TM gap above band 2 of a square photonic crystal of round rods, with plane group p4mm

Light in the plane of an infinite crystal obeys −∇²E = (2πν)² εE, for the field perpendicular to the plane, where ν is 1 over the vacuum wavelength. The cell is spanned by perpendicular vectors of length 1. With centres in fractional coordinates, ε = 12 in a disc of radius 0.21 centred at (0, 0); ε = 12 in a disc of radius 0.14 centred at (1/2, 1/2); and ε = 2 elsewhere. Bound max ν₂(k) and min ν₃(k) over the Brillouin zone.

Bounds, including that on |k|, are rounded outwards (lower ones down, upper ones up). So are the percentages that bound gap/midgap, which come from the printed bounds on ν.

Wave vectors are listed in the reciprocal basis, so exp(2πi G·r) is periodic for integers G = (h, j), and |G|² = h² + j². The discs fill f = π×0.21² ≈ 0.1385 and π×0.14² ≈ 0.06158 of the cell. So ε has mean 4.001 and Fourier coefficients 10 × Σ f F S, where F = 2J₁(x)/x at x = 2π|G| × radius, and S is the mean of exp(−2πi G·r) over the centres. These are the first few, with each entry calculated from unrounded values:

G | G² | x | F | S | coefficient
(1, 0) | 1 | 1.32, 0.88 | 0.798, 0.906 | 1, −1 | 0.547
(1, 1) | 2 | 1.87, 1.24 | 0.624, 0.819 | 1, 1 | 1.368
(2, 0) | 4 | 2.64, 1.76 | 0.348, 0.660 | 1, 1 | 0.889
(2, 1) | 5 | 2.95, 1.97 | 0.242, 0.588 | 1, −1 | −0.027
(2, 2) | 8 | 3.73, 2.49 | 0.022, 0.402 | 1, 1 | 0.278
(3, 0) | 9 | 3.96, 2.64 | −0.025, 0.348 | 1, −1 | −0.250
(3, 1) | 10 | 4.17, 2.78 | −0.062, 0.299 | 1, 1 | 0.098

Write [g] for a function's matrix in the kept plane waves. Ritz's method, with [ε], gives upper bounds. By Cauchy–Schwarz, multiplication by a positive g is at least the operator that is [1/g]⁻¹ on those waves and 0 on the rest. Apply that to g = c − ε, with a constant c > 12. The omitted waves then decouple and see ε = c. So replacing [ε] by c − [1/g]⁻¹ gives lower bounds, so long as each omitted wave has |k + G|² ≥ cν².

For example, at k = (1/2, 0) keep the two waves with |k + G|² = 0.25, the next having 1.25. The better standing wave puts 0.2001 + 0.0547 of its square in the discs, so ν₁² ≤ 0.25/(0.2548×12 + 0.7452×2), or ν₁ ≤ 0.235. For ν = 0.211, c ≈ 28.08, and the replacement's larger eigenvalue is c − 1/(0.2548×0.062189 + 0.7452×0.038344) ≈ 5.567, at most |k|²/ν² ≈ 5.615. So ν₁ ≥ 0.211 there.

Symmetry and time reversal leave 1/8 of the zone, a triangle with corners Γ = (0, 0), X = (1/2, 0) and M = (1/2, 1/2). There |k| ≤ 0.70711, so c = (least omitted |G| − 0.70711)²/0.53², rounded down, serves up to ν = 0.53. Where a coarse search puts the edges:

waves | next G² | c | ν₂ at Γ | ν₃ at M | time
13 | 5 | 8.32 | ≤ 0.370, no lower bound | ≤ 0.425, no lower bound | 4 ms
45 | 16 | 38.6 | [0.3539, 0.3578] | [0.4084, 0.4140] | 12 ms
137 | 45 | 128 | [0.35686, 0.35745] | [0.41248, 0.41328] | 41 ms
349 | 113 | 350 | [0.35726, 0.35739] | [0.41300, 0.41318] | 0.3 s

With 349 waves, the symmetry points and corners have:

k | vacuum ν² | ν₂ | ν₃
Γ | 0, 1 (×4) | [0.357, 0.358] | [0.498, 0.499]
X | 1/4 (×2), 5/4 (×4) | [0.258, 0.259] | [0.490, 0.491]
M | 1/2 (×4) | [0.322, 0.323] | [0.413, 0.414]

The quadratic form is convex in k. So on a triangle, the top Ritz value in the centre's two lowest states is greatest at a corner, and bounds ν₂ from above. Five triangles give ν₂ ≤ 0.3625:

corners | its ν there
Γ, (1/8, 0), (1/8, 1/8) | 0.3625, 0.3527, 0.3498
(1/8, 0), (1/4, 0), (1/8, 1/8) | 0.3522, 0.3343, 0.3512
(1/8, 1/8), (1/4, 0), (1/4, 1/4) | 0.3502, 0.3374, 0.3287
(1/4, 0), X, (1/4, 1/4) | 0.3323, 0.2720, 0.3440
(1/4, 1/4), X, M | 0.3426, 0.2730, 0.3508

For ν₃, take the lower-bound form, replace it by its tangent in k at the centre, and add a large penalty, of rank two, on its own two lowest states there. The least eigenvalue is then at most ν₃², and concave in k, so it's least at a corner. Five triangles give ν₃ ≥ 0.4017:

corners | its ν there
Γ, X, (1/4, 1/4) | 0.4666, 0.4653, 0.4358
(1/4, 1/4), X, (1/2, 1/4) | 0.4238, 0.4827, 0.4485
(1/4, 1/4), (1/2, 1/4), (3/8, 3/8) | 0.4420, 0.4399, 0.4177
(3/8, 3/8), (1/2, 1/4), (1/2, 3/8) | 0.4128, 0.4482, 0.4226
(3/8, 3/8), (1/2, 3/8), M | 0.4192, 0.4208, 0.4017

Now bisect the worst cell repeatedly, each half keeping its parent's bound if that is better.

triangles | max ν₂ ≤ | min ν₃ ≥ | gap/midgap ≥ | time
1 + 1 | 0.4116 | 0.3318 | not proved | 0.1 s
5 + 5 | 0.3625 | 0.4017 | 10.2% | 0.6 s
20 + 20 | 0.3574 | 0.4129 | 14.4% | 2.5 s

So 0.3574 < ν < 0.4129 has no TM mode. Conversely ν₂ ≥ 0.35726 at Γ and ν₃ ≤ 0.41318 at M, which encloses both edges and limits the ratio to 14.6%. Before rounding, the cutoff's uncertainty in those two levels makes up 96% of the enclosures' combined width. Those two Ritz states hold 89% and 49% of their electric energy where ε = 12.

TE modes fill this gap: band 2 runs from below 0.313 at X to above 0.498 at Γ.

With 145 waves and other sizes:

radius | max ν₂ | min ν₃
0.195, 0.125 | [0.371, 0.373] | [0.429, 0.431]
0.205, 0.135 | [0.361, 0.363] | [0.417, 0.420]
0.215, 0.145 | [0.352, 0.353] | [0.405, 0.408]
0.225, 0.155 | [0.343, 0.345] | [0.394, 0.396]

Raising ε anywhere lowers every frequency, so 0.373 < ν < 0.394 stays free of TM modes even if each radius errs independently by up to 0.015.